Free energy of the Potts lattice gas on the triangular lattice

The infinite triangular lattice has a site at each integer (x,y). Bonds join sites that differ by (1,0), (0,1) or (1,−1). Each site is empty (0, with n = 0) or holds a particle a, b or c (n = 1). sᵢⱼ is 1 for two particles of the same species and otherwise 0. The Boltzmann weight has a factor (1/2)^sᵢⱼ for each bond and 4^nᵢ for each site. Z sums these weights on a box of N sites with free boundaries. Bound p = lim (ln Z)/N, which is −βf per site.

Bounds are rounded outwards (lower ones down, upper ones up). Gaps and percentages come from the printed numbers.

Give the states 0, a, b, c independent probabilities (1/5, 4/15, 4/15, 4/15) on every site. By Gibbs–Bogoliubov, p is at least any state's entropy plus its mean log weight, here 1.3793 + (16/25) ln(1/2) + (4/5) ln 4, so p ≥ 2.0447.

Order the sites by y, then x, and write the weight as a product of one factor W per site, which depends on that site and on a few earlier ones, its shield. Summing over the last site turns its W into a number R(shield), and so on backwards, so each site multiplies Z by between min R and max R. Moving a positive factor from some sites in one W to their translates in another leaves p unchanged, and can make R more even. Site 0 is the origin, and its shield is the first k of 1, 2, … = (−1,0), (1,−1), (0,−1), (2,−1), (3,−1), (−2,0), (4,−1). Shield states are listed up to permuting the species.

With nothing moved, only the sites that interact with site 0 matter.
W = (1/2)^(s₀₁ + s₀₂ + s₀₃) · 4^n₀, so R(000) = 1 + 3×4 = 13, R(00a) = R(0a0) = R(a00) = 11, R(0aa) = R(a0a) = R(aa0) = 10, R(0ab) = R(a0b) = R(ab0) = 9, R(aaa) = 19/2, R(aab) = R(aba) = R(abb) = 8, R(abc) = 1 + 3×2 = 7.
Hence 7 ≤ e^p ≤ 13, and 1.945 ≤ p ≤ 2.565.

At k = 3, move factors from 1 to 0; 2 to 0; 3 to 0; 1,3 to 0,2 and 2,3 to 0,1.
W = (1/2)^(s₀₁ + s₀₂ + s₀₃) · 4^n₀ · (6/7)^(2n₀ − n₁ − n₂) · (9/11)^(n₀ − n₃) · (10/9)^(s₀₁ + s₀₂ − s₁₃ − s₂₃), so R(000) = 4427/539, R(00a) = 3779/441, R(0a0) = R(a00) = 3851/462, R(0aa) = R(a0a) = 3491/420, R(0ab) = R(a0b) = 3203/378, R(aa0) = 49/36 + 100/99 + 2×36/11 = 107/12, R(aaa) = 3331/400, R(aab) = 961/108, R(ab0) = 3275/396, R(aba) = R(abb) = 539/360 + 1 + 2 + 18/5 = 583/72, R(abc) = 2627/324.
Hence 583/72 ≤ e^p ≤ 107/12, and 2.091 ≤ p ≤ 2.188.

Next, arbitrary moved factors are optimized for each side separately, the lower one by a local search. The upper bound is then the Markov entropy decomposition, which replaces the entropy per site by that of a site given its shield. Gaps are relative to Δ = p − 2.0361, the gain over uniformly random states, which is 0.0913 at the midpoint of the best bounds.
k | shield states | p ≥ | p ≤ | gap/Δ | time
3 | 15 | 2.103 | 2.173 | 77% | 0.1 s
4 | 51 | 2.119 | 2.136 | 19% | 0.1 s
5 | 187 | 2.120 | 2.133 | 14% | 0.2 s
6 | 715 | 2.1263 | 2.1283 | 2.2% | 0.6 s
7 | 2,795 | 2.1266 | 2.1282 | 1.8% | 4 s

Adding (−2,0) at k = 6 divides the gap by 6.5, while adding (4,−1) at k = 7 removes 20% of it. The Bethe approximation, 2.1425, lies 16% of Δ above the best upper bound. At k = 5, the upper bound is 2.565 with nothing moved, 2.288 with one-site factors, 2.137 with pairs and 2.133 with triples, as with all factors.

The local distribution that attains the k = 7 upper bound has, uncertified, ⟨sᵢⱼ⟩ = 0.150 and ⟨nᵢ⟩ = 0.821, against 0.213 and 0.800 in the product state. With the weight 4^(nᵢ) changed to w^(nᵢ), w = 40/11 gives p ≤ 2.0505 and w = 22/5 gives p ≤ 2.2071. As p is convex in ln w, with slope ⟨nᵢ⟩, chords to p ≥ 2.1266 prove 0.798 ≤ ⟨nᵢ⟩ ≤ 0.845, averaged over sites.